A stack of four layers of electrons

Fermions with the Coulomb interaction fill parallel planes, each with density 1/(πr_s²) and a neutralizing background in that plane, with no tunnelling. In Hartree units, we bound the ground-state energy per particle, ε, for d = 10, 20 and 40.

Layer | Height z | Charge | r_s | Flavours | Principal masses
1 | 0 | −1 | 20 | 4 | 1, 2
2 | d | −1 | 20 | 2 | 0.5, 2
3 | 2d | −1 | 15 | 4 | 5
4 | 3d | −1 | 20 | 4 | 5, 10

Bounds on ε are rounded outwards (lower ones down, upper ones up). Gaps and the trial's gain come from the printed numbers.

A layer with ν flavours has kinetic energy at least t = 1/(ν m r_s²), and its Fermi sea has the exchange energy −8/(3π√ν r_s), with m the masses' geometric mean and exchange reduced by the ellipse. From above, each layer is independently a sea, a polarized sea or a crystal (a polarized determinant of Gaussians on a triangular lattice). Let x be its share of the particles.

Layer | Share x | t | Exchange | Best state | Kinetic | Potential
1 | 9/43 | 0.000442 | −0.0211 | crystal | 0.00444 | −0.05065
2 | 9/43 | 0.00125 | −0.0291 | crystal | 0.00626 | −0.04970
3 | 16/43 | 0.000222 | −0.0283 | crystal | 0.00339 | −0.07004
4 | 9/43 | 0.0000884 | −0.0211 | crystal | 0.00197 | −0.05332
So Σxt = 0.00046 and ε ≤ −0.0543.

From below (Onsager, Lieb–Narnhofer), smear each charge of layer i, and its background, over a ball of radius Rᵢ, and let zᵢⱼ be the layers' distances. By Newton's theorem that can only lower repulsion. The smeared energy is positive, once the self-energies 3x/(5R) are added. A sheet's potential is −2πn|z|, so unsmearing the backgrounds costs xᵢ⟨|zᵢⱼ + h − h′| − zᵢⱼ⟩/r_s,j² for each ordered pair of layers, h and h′ being heights in their balls. Within a layer that's 18xR/(35r_s²). For hollow shells 3/5 and 18/35 become 1/2 and 2/3.

d = 10 | 1 | 2 | 3 | 4
R | 16.3 | 13.6 | 12.8 | 15
R/r_s | 0.82 | 0.68 | 0.85 | 0.75
self-energy | 0.00770 | 0.00923 | 0.01744 | 0.00837
own background | 0.00439 | 0.00366 | 0.01089 | 0.00404
The overlap 3–4 (12.8 + 15 > 10) costs 0.00206, 2–3 (13.6 + 12.8 > 10) costs 0.00170, 1–2 (16.3 + 13.6 > 10) costs 0.00148, 1–3 (16.3 + 12.8 > 20) costs 0.00008 and 2–4 (13.6 + 15 > 20) costs 0.00004. The remaining overlap 1–4 costs less than 0.00001. So ε ≥ 0.00046 − 0.04274 − 0.02298 − 0.00537, which certifies −0.0707.

d = 20 | 1 | 2 | 3 | 4
R | 19.5 | 17.8 | 15 | 19
R/r_s | 0.98 | 0.89 | 1.0 | 0.95
self-energy | 0.00644 | 0.00706 | 0.01488 | 0.00661
own background | 0.00525 | 0.00479 | 0.01276 | 0.00511
The overlap 1–2 (19.5 + 17.8 > 20) costs 0.00036, 3–4 (15 + 19 > 20) costs 0.00034 and 2–3 (17.8 + 15 > 20) costs 0.00025. So ε ≥ 0.00046 − 0.03499 − 0.02791 − 0.00095, which certifies −0.0634.

d = 40 | 1 | 2 | 3 | 4
R | 21.6 | 21.6 | 16.2 | 21.6
R/r_s | 1.1 | 1.1 | 1.1 | 1.1
self-energy | 0.00581 | 0.00581 | 0.01378 | 0.00581
own background | 0.00581 | 0.00581 | 0.01378 | 0.00581
The overlap 1–2 costs less than 0.00001. So ε ≥ 0.00046 − 0.03121 − 0.03121 − 0.00001, which certifies −0.0620.

ε ≥ | d = 10 | d = 20 | d = 40
equal shells | −0.0744 (R = 11.1) | −0.0664 (R = 13.6) | −0.0652 (R = 15.3)
unequal shells | −0.0739 | −0.0659 | −0.0645
unequal balls | −0.0707 | −0.0634 | −0.0620
best gap/0.0548, the trial's gain over Σxt | 30% | 17% | 14%